A Schur complement for hard-core bosons on a wheel with six spokes

The bonds ⟨ij⟩ are 1–2, 1–6, 1–7, 2–3, 2–7, 3–4, 3–7, 4–5, 4–7, 5–6, 5–7, 6–7. N bosons, at most one to a site, have H = Σ [V nᵢnⱼ − t(bᵢ†bⱼ + bⱼ†bᵢ)]. Enclose the lowest eigenvalue E₀ for
  (a) N = 3; t = 3; V = −1
  (b) N = 3; t = 2; V = −1

Bounds, including intermediate ones, are rounded outwards (lower ones down, upper ones up). Percentages come from the rounded numbers as printed.

(a) No off-diagonal element is positive, so by Perron–Frobenius some ground state is nonnegative and has every symmetry. Up to the site permutations (1 2 3 4 5 6) and (1 3)(4 6), the amplitudes (with their weights) are ψ₁ on 1110000 (6), ψ₂ on 1101000 (12), ψ₃ on 1100001 (6), ψ₄ on 1010100 (2), ψ₅ on 1010001 (6), ψ₆ on 1001001 (3). The weight w counts the configurations that share an amplitude. H is symmetric for the squared norm Σ wψ², and ⟨H⟩ = Σ wψ(Hψ)/Σ wψ². On the amplitudes, H acts as
  (Hψ)₁ = −2ψ₁ − 6ψ₂ − 6ψ₃ − 3ψ₅
  (Hψ)₂ = −3ψ₁ − 7ψ₂ − 3ψ₃ − 3ψ₄ − 3ψ₅ − 3ψ₆
  (Hψ)₃ = −6ψ₁ − 6ψ₂ − 3ψ₃ − 6ψ₅
  (Hψ)₄ = −18ψ₂ − 9ψ₅
  (Hψ)₅ = −3ψ₁ − 6ψ₂ − 6ψ₃ − 3ψ₄ − 2ψ₅ − 6ψ₆
  (Hψ)₆ = −12ψ₂ − 12ψ₅ − 2ψ₆

Single out ψ₂, which has the lowest diagonal entry. Call its index a, and write Hₐₖ for the coefficient of ψₖ in (Hψ)ₐ. The block Q of the other amplitudes has no positive off-diagonal element. So for any positive vector u, it exceeds the diagonal matrix of the ratios dₖ = (Qu)ₖ/uₖ by a sum of squares. Eliminating those amplitudes then proves H ≥ E, if E is below every dₖ and Σₖ HₐₖHₖₐ/(dₖ − E) ≤ Hₐₐ − E. With u = (1, …, 1) the ratios are −11, −15, −9, −20, −14, and E = −23.45 passes:
  18/(−11 + 23.45) + 18/(−15 + 23.45) + 54/(−9 + 23.45) + 18/(−20 + 23.45) + 36/(−14 + 23.45) ≤ 16.3399 ≤ −7 + 23.45 = 16.45.

With u = (6, 7, 10, 10, 11) the ratios are −14, −117/7, −9, −88/5, −142/11, and E = −22.88 passes:
  18/(−14 + 22.88) + 18/(−117/7 + 22.88) + 54/(−9 + 22.88) + 18/(−88/5 + 22.88) + 36/(−142/11 + 22.88) ≤ 15.8565 ≤ −7 + 22.88 = 15.88.

For an upper bound, ψ = (5, 7, 6, 9, 8, 9) has Hψ = (−112, −160, −138, −198, −190, −198) and ⟨H⟩ = (−3360 − 13440 − 4968 − 3564 − 9120 − 5346)/(150 + 588 + 216 + 162 + 384 + 243) ≤ −22.8330. Second-order perturbation theory, Hₐₐ − Σₖ HₐₖHₖₐ/(Hₖₖ − Hₐₐ), gives −7 − 18/5 − 9/2 − 54/7 − 18/5 − 36/5 ≈ −33.614, provably too low.

Hence −22.88 ≤ E₀ ≤ −22.8330, a gap of 0.24% of the trial energy's depth below the best unsymmetrized configuration (at −3). Numerically (uncertified) E₀ ≈ −22.8454, so the lower bound has 74% of the slack.

(b) Now
  (Hψ)₁ = −2ψ₁ − 4ψ₂ − 4ψ₃ − 2ψ₅
  (Hψ)₂ = −2ψ₁ − 5ψ₂ − 2ψ₃ − 2ψ₄ − 2ψ₅ − 2ψ₆
  (Hψ)₃ = −4ψ₁ − 4ψ₂ − 3ψ₃ − 4ψ₅
  (Hψ)₄ = −12ψ₂ − 6ψ₅
  (Hψ)₅ = −2ψ₁ − 4ψ₂ − 4ψ₃ − 2ψ₄ − 2ψ₅ − 4ψ₆
  (Hψ)₆ = −8ψ₂ − 8ψ₅ − 2ψ₆

Single out ψ₂. With u = (1, …, 1) the ratios are −8, −11, −6, −14, −10, and E = −16.17 passes:
  8/(−8 + 16.17) + 8/(−11 + 16.17) + 24/(−6 + 16.17) + 8/(−14 + 16.17) + 16/(−10 + 16.17) ≤ 11.1663 ≤ −5 + 16.17 = 11.17.

With u = (7, 9, 11, 11, 12) the ratios are −72/7, −11, −6, −142/11, −28/3, and E = −15.81 passes:
  8/(−72/7 + 15.81) + 8/(−11 + 15.81) + 24/(−6 + 15.81) + 8/(−142/11 + 15.81) + 16/(−28/3 + 15.81) ≤ 10.7860 ≤ −5 + 15.81 = 10.81.

For an upper bound, ψ = (3, 4, 4, 5, 5, 5) has Hψ = (−48, −64, −60, −78, −78, −82) and ⟨H⟩ = (−864 − 3072 − 1440 − 780 − 2340 − 1230)/(54 + 192 + 96 + 50 + 150 + 75) = −9726/617 ≤ −15.7633. Second-order perturbation theory gives −5 − 8/3 − 4 − 24/5 − 8/3 − 16/3 ≈ −24.467, provably too low.

Hence −15.81 ≤ E₀ ≤ −15.7633, a gap of 0.37% of the trial energy's depth below the best unsymmetrized configuration (at −3). Numerically E₀ ≈ −15.7758, so the lower bound has 73% of the slack.